One qubit and two modes with transverse and longitudinal coupling

With Pauli matrices X, Y, Z and untruncated oscillators a and b, in units of a's quantum,
H = 0.25Z + a†a + b†b + 0.5X(a + a†) + 0.4Z(b + b†).
Bound the ground energy E from below, by sums of squares and by constraints on the ground state's moments.

Bounds are rounded outwards (lower ones down, upper ones up). Gaps and percentages come from the printed numbers, unless stated otherwise.

H is real and commutes with Z(−1)^(a†a). A Ritz state with up to 8 quanta gives E ≤ −0.55117842, which is S ≈ 0.301 below the uncoupled level at −0.250. Dropping the squares A†A with A = 0.5X + a and A†A with A = 0.4Z + b leaves −0.41 + 0.25Z, so E ≥ −0.6600, a gap of 0.36 S.

Any other squares A†A may be dropped too, if what remains acts on the qubit alone. Letting A combine a, a†, b, b† and qubit operators of the same symmetry gives −0.5967, closing 58% of that gap. Further terms in A, the best pair first, with the runners-up in brackets:
iYb and iYb†: −0.5632, 89% closed (in their place, the pair with iYa would reach about −0.5632 and that with Xb −0.5703).
Za and Za†: −0.5541, 97% closed (in their place, the pair with Xb would reach about −0.5600 and that with Xa −0.5618).
Xb and Xb†: −0.5526, 99% closed (in their place, the pair with Xa would reach about −0.5541 and that with iYa −0.5541).

Pruned and rounded, such a certificate is H = R + Σ Qᵢⱼvᵢ†vⱼ, with Q positive semidefinite and given by its lower triangle:
v = (X, iY, a, a†, Za, Za†, iYb, iYb†),
Q = [0.451; −0.137, 0.069; 0.437, −0.21, 0.668; 0.072, −0.016, 0.046, 0.016; 0.134, −0.026, 0.012, 0.047, 0.304; −0.06, 0.017, −0.047, −0.012, −0.046, 0.012; −0.341, −0.025, −0.01, −0.071, −0.01, 0.033, 0.988; −0.059, 0.025, −0.071, −0.01, −0.033, 0.01, 0, 0.012].
Expanding reproduces H's terms with oscillators, for example:
Xa: 0.437 + 0.072 − 0.026 + 0.017 = 0.5
Zb: 0.341 + 0.059 = 0.4
a†a: 0.668 + 0.016 + 0.304 + 0.012 = 1
b†b: 0.988 + 0.012 = 1
b: −0.025 + 0.025 = 0
iYa: −0.134 − 0.06 + 0.21 − 0.016 = 0
a²: 0.046 − 0.046 = 0
Za²: −0.047 + 0.047 = 0
Za†a: 2·0.012 − 2·0.012 = 0
Xab: −0.033 + 0.033 = 0
What remains is R = −0.56, so E ≥ −0.56. This short version closes 92% of the first gap.

Allowing every A that is linear in the oscillators is the same as minimizing ⟨H⟩ over moments of degree 2 with all ⟨A†A⟩ ≥ 0, and gives −0.5526. An eigenstate also has ⟨[H, O]⟩ = 0, which that optimum violates. For example, with shares from unrounded bounds:
[H, Zb] = −0.4 − Zb − i(Yab + Ya†b) has the mean 0.0077. Imposed alone, it closes 2.5% of what is left.
[H, Xa] = −0.5 − Xa + 0.5iYa + 0.8i(Yab + Yb†a) has the mean 0.0058. Imposed alone, it closes 1.4% of what is left.
[H, iYa] = −0.5Z + 0.5Xa − iYa − Za² − Za†a + 0.8(Xab + Xb†a) has the mean 0.0043. Imposed alone, it closes under 1% of what is left.
A ground state has ⟨O†[H, O]⟩ ≥ 0 as well, since O cannot lower its energy. The cases that limit the fourth moments are
O = a²: ⟨Xa†²a + 2a†²a²⟩ ≤ 0.
O = ab: ⟨0.4Za†b†a + 0.5Xa†b†b + 2a†b†ab⟩ ≤ 0.
O = b²: ⟨0.8Zb†²b + 2b†²b²⟩ ≤ 0.

In the table O runs over the products whose commutator fits the degree, and ⟨Oᵢ†[H, Oⱼ]⟩ is a positive matrix.
constraints | moments | lower bound | gap/S | time
degree 2: squares | 17 | −0.5526 | 0.0047 | 10 ms
and [H, O] | 17 | −0.5524 | 0.0041 | 10 ms
and O†[H, O] | 17 | −0.5524 | 0.0041 | 20 ms
degree 4: squares alone | 75 | −0.5526 | 0.0047 | 40 ms
and O†[H, O] for O = a², ab, b² | 75 | −0.551198 | 6.5e-5 | 30 ms
and [H, O] | 75 | −0.5511881 | 3.2e-5 | 40 ms
and O†[H, O] | 75 | −0.55117844 | 6.6e-8 | 70 ms
Squares of degree 4 alone gain nothing, as their quartic terms cannot cancel. The solver's residuals are bounded with the ground state's ‖aᵏψ‖ ≤ 0.5ᵏ and ‖bᵏψ‖ ≤ 0.4ᵏ, which follow from taking those powers for O. Maximizing ⟨H⟩ under the last row's constraints gives E ≤ −0.5511781 with no trial state.

With ⟨H⟩ held below the Ritz bound, the sixth row encloses these moments of the equal mixture of ground states:
moment | first row's optimum (uncertified) | proved
⟨Z⟩ | −0.833 | [−0.8382, −0.8380]
⟨Xa⟩ | −0.309 | [−0.3041, −0.3040]
⟨Zb⟩ | −0.326 | [−0.3239, −0.3238]
⟨a²⟩ | 0.155 | [0.1520, 0.1521]
⟨a†a⟩ | 0.106 | [0.1023, 0.1024]
⟨b†b⟩ | 0.120 | [0.1190, 0.1192]